Ground state of 22 particles with the Yukawa repulsion exp(−r)/r on a sphere under gravity

22 identical classical particles lie on the sphere ρ² + z² = 1, each with the energy U = 5(1 + z) (ρ is the distance from the z axis). Each of the 231 pairs adds v = exp(−r)/r, with r the straight-line distance. Enclose the lowest energy E₀ over all configurations.

Bounds are rounded outwards (lower ones down, upper ones up). Gaps come from the printed bounds.

The tangent in r² at r = 1.45 gives v ≥ 0.35994 − 0.094256r² (rounded outwards). All points lie in a ball of squared radius 1, so Σ_pairs r² ≤ 484, while U ≥ 0, and E₀ ≥ 37.

The best of 600 numerical descents (point group Cs), with its particles grouped by place on the meridian, and with distances and energies from the unrounded positions:
particles | ρ | z | azimuths φ (°) | nearest r | ΣU | Σv within
8 | 0.998 | −0.08 to 0.09 | 0 52 94 137 185 227 274 317 | 0.65 to 0.7 | 41.034 | 7.161
8 | 0.81 to 0.9 | −0.58 to −0.44 | 26 68 120 161 206 250 291 344 | 0.53 to 0.59 | 18.987 | 9.919
5 | 0.49 to 0.53 | −0.87 to −0.85 | 26 96 168 244 316 | 0.52 to 0.54 | 3.461 | 6.595
1 | 0.018 | −1 | 26 | 0.521 | 0.001 | 0
Pairs between rows add 19.354 (1 with 2), 7.885 (1 with 3), 1.340 (1 with 4), 19.766 (2 with 3), 3.120 (2 with 4), 5.623 (3 with 4). The total, verified and rounded up, gives E₀ ≤ 144.246.

Let K(x, x′) = Σ_m K_m(s, s′) cos m(φ − φ′), s being the place on the meridian. If each K_m is a positive semidefinite form in a few functions of s, then Σ_ij K, with i = j included, is a sum of squares. Subtracting it and sharing the one-body terms among the pairs gives E₀ ≥ 231 min [v − 2K(x, x′) + W(x) + W(x′)] with W = [U − K(x, x)]/21. With functions adapted to the trial configuration above, a semidefinite program picks K at sampled positions, and the minimum is then bounded rigorously on small cells that cover all positions. Its dual, the relaxed optimum, is a pair distribution that no configuration need have. The table gives its (uncertified) particle count and mean z in zones cut midway between the rows above. Gaps are relative to 22a|v′(a)| = 35.9, with a = 0.548 the median nearest distance.
functions for m = 0, 1, … | relaxed optimum | lower bound | gap | seconds
5 2 1 1 | 4.5 at 0.17, 14.06 at −0.69, 3.41 at −0.77, 0.03 at −0.99 | 123.7 | 57% | 5.3
6 4 3 2 1 | 5.32 at 0.06, 10.4 at −0.48, 5.86 at −0.87, 0.42 at −1 | 138.19 | 17% | 4.9
8 6 5 4 3 2 1 1 | 7.44 at 0.01, 8.76 at −0.52, 5.08 at −0.86, 0.72 at −0.99 | 142.71 | 4.3% | 5.5
11 9 8 7 6 5 4 3 2 1 | 7.55 at 0.05, 8.09 at −0.5, 5.43 at −0.85, 0.93 at −1 | 143.984 | 0.73% | 8.9
13 12 11 10 9 8 7 6 5 4 3 2 1 | 7.43 at 0.05, 8.26 at −0.5, 5.33 at −0.85, 0.98 at −0.99 | 144.040 | 0.57% | 14

Of the best kernel's gap of 0.206 (with shares from unrounded values), 19% is the trial's Σ_ij K, led by m = 3 (6%), m = 0 (5%) and m = 5 (4%). Passing from sampled positions to whole cells loses 42%, and the rest is pairs above the minimum.

The number n of particles with z > cos(19π/32) ≈ −0.29 is 8 in the trial and 7.49 in the best kernel's relaxed optimum. Adding up the table's zones by their means would give 7.43, but the cut runs through a zone. Once n is fixed, pairs with two, one or no particles there can have separate minima. For n = 8 a new kernel gives 28 × 0.6239929 + 112 × 0.6237754 + 91 × 0.6233669 ≥ 144.061. One more kernel is made for n = 0 to 7 together and one for n = 9 to 22 together (42 s in all), and each n takes the best bound from any kernel, the earlier ones included:
n | E, at least
0 | 144.116
1 | 144.109
2 | 144.101
3 | 144.094
4 | 144.086
5 | 144.079
6 | 144.072
7 | 144.066
8 | 144.061
9 | 144.072
10 | 144.093
11 | 144.113
12 | 144.133
13 | 144.152
14 | 144.170
15 | 144.187
16 | 144.204
17 | 144.220
18 | 144.236
19 to 22 | 144.251
Bounds above 144.246 rule out all but n = 0 to 18 for a ground state. In all, 144.061 ≤ E₀ ≤ 144.246, a gap of 0.52% against the tangent's 299%.